Conserved strings in an Ising–XXZ model on a star with three arms

Each site has a spin ½ with Pauli matrices X, Y, Z, and a string is a product of these. Find the lowest eigenvalue E₀, and the next, of
  (a) H = −3Z₁Z₂ − 3Z₁Z₃ − 3Z₁Z₄ + X₁X₄ + Y₁Y₄
  (b) H = −2Z₁Z₂ − 2Z₁Z₃ − 2Z₁Z₄ + X₁X₃ + Y₁Y₃
  (c) H = −3Z₁Z₂ + 2Z₁Z₃ − 3Z₁Z₄ + 2X₁X₂ + 2Y₁Y₂

Lower bounds are rounded down. Percentages come from the rounded numbers as printed.

(a) A sum Σ aP of mutually anticommuting strings squares to Σ a², so it is at least −√(Σ a²). Splitting the terms into such groups,
  −3Z₁Z₂ + X₁X₄ ≥ −√(9 + 1) = −√10
  −3Z₁Z₃ + Y₁Y₄ ≥ −√(9 + 1) = −√10
  −3Z₁Z₄ ≥ −3
and E₀ ≥ −3 − 2√10 ≥ −9.3246.

The independent strings q₁ = Z₂Z₃ and q₂ = Z₁Z₄ commute with each other and with every term, so each can be set to ±1. Since Z₁Z₃ = q₁·Z₁Z₂, Y₁Y₄ = −q₂·X₁X₄, Z₁Z₄ = q₂,
  H = −3q₂ + (−3 − 3q₁)Z₁Z₂ + (1 − q₂)X₁X₄.
Here Z₁Z₂ and X₁X₄ anticommute. In a sector their sum is traceless, and gives a square root with either sign.

Each row is a sector. Its lowest level is the constant, if any, minus the length of each vector of coefficients.
q₁ q₂ | constant | coefficients of Z₁Z₂, X₁X₄ | lowest level
+ + | −3 | (−6, 0) | −9
+ − | 3 | (−6, 2) | 3 − 2√10 ≈ −3.325
− + | −3 | (0, 0) | −3
− − | 3 | (0, 2) | 1

Each choice of the q's and of the roots' signs holds two states. So E₀ = −9, with two states. The next level is 3 − 2√10, and the gap is 12 − 2√10 ≈ 5.6754. The first bound was 3.6% too low.

(b) Grouping the terms,
  −2Z₁Z₂ + X₁X₃ ≥ −√(4 + 1) = −√5
  Y₁Y₃ − 2Z₁Z₄ ≥ −√(1 + 4) = −√5
  −2Z₁Z₃ ≥ −2
and E₀ ≥ −2 − 2√5 ≥ −6.4722.

The independent strings q₁ = Z₁Z₃ and q₂ = Z₂Z₄ commute with each other and with every term, so each can be set to ±1. Since Z₁Z₄ = q₂·Z₁Z₂, Y₁Y₃ = −q₁·X₁X₃, Z₁Z₃ = q₁,
  H = −2q₁ + (−2 − 2q₂)Z₁Z₂ + (1 − q₁)X₁X₃.
Here Z₁Z₂ and X₁X₃ anticommute. In a sector their sum is traceless, and gives a square root with either sign.

q₁ q₂ | constant | coefficients of Z₁Z₂, X₁X₃ | lowest level
+ + | −2 | (−4, 0) | −6
+ − | −2 | (0, 0) | −2
− + | 2 | (−4, 2) | 2 − 2√5 ≈ −2.472
− − | 2 | (0, 2) | 0

Each choice of the q's and of the roots' signs holds two states. So E₀ = −6, with two states. The next level is 2 − 2√5, and the gap is 8 − 2√5 ≈ 3.5279. The first bound was 7.9% too low.

(c) Grouping the terms,
  2X₁X₂ + 2Z₁Z₃ ≥ −√(4 + 4) = −2√2
  2Y₁Y₂ − 3Z₁Z₄ ≥ −√(4 + 9) = −√13
  −3Z₁Z₂ ≥ −3
and E₀ ≥ −3 − 2√2 − √13 ≥ −9.4340.

The independent strings q₁ = Z₁Z₂ and q₂ = Z₃Z₄ commute with each other and with every term, so each can be set to ±1. Since Z₁Z₄ = q₂·Z₁Z₃, Y₁Y₂ = −q₁·X₁X₂, Z₁Z₂ = q₁,
  H = −3q₁ + (2 − 3q₂)Z₁Z₃ + (2 − 2q₁)X₁X₂.
Here Z₁Z₃ and X₁X₂ anticommute. In a sector their sum is traceless, and gives a square root with either sign.

q₁ q₂ | constant | coefficients of Z₁Z₃, X₁X₂ | lowest level
+ + | −3 | (−1, 0) | −4
+ − | −3 | (5, 0) | −8
− + | 3 | (−1, 4) | 3 − √17 ≈ −1.123
− − | 3 | (5, 4) | 3 − √41 ≈ −3.403

Each choice of the q's and of the roots' signs holds two states. So E₀ = −8, with two states. The next level is −4, and the gap is 4. The first bound was 18% too low.